Bounds on the charge gap of tetramethyleneethane in the Hubbard model

The molecule is C₆H₈, with the SMILES [CH2]C(=C)C([CH2])=C. Its six carbons, numbered in that order, have one π orbital each, and the five bonds are 1–2–3, 4–5, 2–4 and 4–6. The Hamiltonian is H = −t Σ hᵢⱼ + U Σ nᵢ↑nᵢ↓, where hᵢⱼ = Σσ (c†ᵢσ cⱼσ + h.c.) hops along a bond. Here t = 1 and U = 8, so energies are in units of t.

E(N) is the lowest energy of this finite lattice model with N π electrons and any spin. We bound Δ = E(7) + E(5) − 2E(6), the model's ionization energy less its electron affinity.

Bounds are rounded outwards (lower ones down, upper ones up, after a tiny safety margin that can shift even round values). Differences and percentages come from the printed numbers.

The Hückel levels are ±2, ±1 and 0 (twice), so six free electrons leave an open shell, with two in the two orbitals at 0. The graph is bipartite, so particle–hole symmetry gives E(7) = E(5) + 8.

energy | N = 5 | N = 6 | N = 7 | second difference
free electrons | −6.000 | −6.000 | −6.000 | 0.000
least interaction energy | 0 | 0 | 8 | 8
best determinant found (upper bounds) | −2.252 | −1.226 | 5.748 | 5.948
Lanczos vector (upper bounds) | −2.884 | −1.608 | 5.116 | 5.448

The Lanczos vectors have spins 1/2, 0 and 1/2. To prove Δ > 0, lower bounds on E(5) and E(7) must add up to more than 2×(−1.608) = −3.216. For each N we minimize ⟨H⟩ over moments for which ⟨A†B⟩ is a positive semidefinite matrix and ⟨A†(Σnᵢ − N)⟩ = 0, averaging over the eight permutations of the atoms that preserve H, and verify the dual solution in interval arithmetic. For N = 5 and 7 every multiplet has a member with total Sᶻ = ½, so that is fixed too. Rung 0 draws A and B from 1, cᵢσ, nᵢ, nᵢ↑nᵢ↓, cᵢ↑cᵢ↓ and the spins Sᵢ, and each later rung adds a family, all together with adjoints, spin-rotated images and i ↔ j.

rung | added | most moments | seconds | E(5) ≥ | E(6) ≥ | E(7) ≥ | Δ ≥ | Δ ≤
0 | – | 62 | 0.2 | −6.001 | −6.001 | 1.999 | −0.786 | 14.234
1 | nᵢ↓cᵢ↑ on the 6 atoms | 86 | 0.2 | −3.848 | −2.129 | 4.152 | 3.520 | 6.490
2 | Sᶻᵢcⱼ↑ + S⁻ᵢcⱼ↓ on the 5 bonds | 140 | 0.4 | −3.266 | −1.791 | 4.734 | 4.684 | 5.814
3 | Sᶻᵢcₖ↑ + S⁻ᵢcₖ↓ on the 6 pairs i, k two bonds apart | 232 | 0.7 | −3.177 | −1.622 | 4.823 | 4.862 | 5.476
4 | nᵢcⱼ↑ on the 5 bonds | 309 | 1.5 | −3.102 | −1.620 | 4.898 | 5.012 | 5.472
5 | c†ᵢσ cⱼσ′ and cᵢσ cⱼσ′ on the 5 bonds | 344 | 1.8 | −3.097 | −1.620 | 4.903 | 5.022 | 5.472
6 | Sᵢ×Sⱼ on the 5 bonds | 358 | 1.7 | −3.097 | −1.620 | 4.903 | 5.022 | 5.472
7 | S⁺ᵢcⱼ↓ on the 5 bonds | 421 | 3.5 | −3.083 | −1.620 | 4.917 | 5.050 | 5.472
8 | the spin-½ parts of c†cc, one factor per atom, on the 6 connected triples | 729 | 16 | −3.020 | −1.612 | 4.980 | 5.176 | 5.456

Rung 1 is the first to prove Δ > 0. By the last, six electrons are favoured over both 5 and 7 for every chemical potential between −1.608 + 3.020 = 1.412 and 4.980 + 1.608 = 6.588. Rung 2 shows that the determinants' 5.948 is too high. The last brackets on the three energies are 0.136, 0.004 and 0.136 wide, which makes that on Δ 0.280 wide, or 5.1% of the trial states' |Δ|.

Rung 8 gives these bounds when it is told less about the sector.

rung 8 with | E(5) ≥ | E(6) ≥ | E(7) ≥ | Δ ≥ | Δ ≤
no condition on Sᶻ | −3.049 | −1.612 | 4.951 | 5.118 | 5.456
only ⟨Σnᵢ⟩ = N | −3.050 | −1.612 | 4.950 | 5.116 | 5.456

These are some of the last rung's uncertified moments, with the symmetry-averaged trial states' in brackets.

moment | N = 5 | N = 6 | N = 7
⟨n₁⟩ | 0.875 (0.872) | 1.000 (1.000) | 1.125 (1.128)
⟨n₂⟩ | 0.750 (0.756) | 1.000 (1.000) | 1.250 (1.244)
Σ⟨nᵢ↑nᵢ↓⟩ | 0.101 (0.104) | 0.179 (0.178) | 1.101 (1.104)

For other values of U rung 8 gives:

U | E(5) | E(6) | E(7) | Δ ≥ | trial Δ | Δ ≤
1 | [−5.121, −5.115] | [−4.881, −4.880] | [−4.121, −4.115] | 0.518 | 0.530 | 0.532
2 | [−4.476, −4.448] | [−3.997, −3.995] | [−2.476, −2.448] | 1.038 | 1.094 | 1.098
4 | [−3.692, −3.606] | [−2.783, −2.777] | [0.308, 0.394] | 2.170 | 2.342 | 2.354
16 | [−2.583, −2.456] | [−0.842, −0.840] | [13.417, 13.544] | 12.514 | 12.768 | 12.772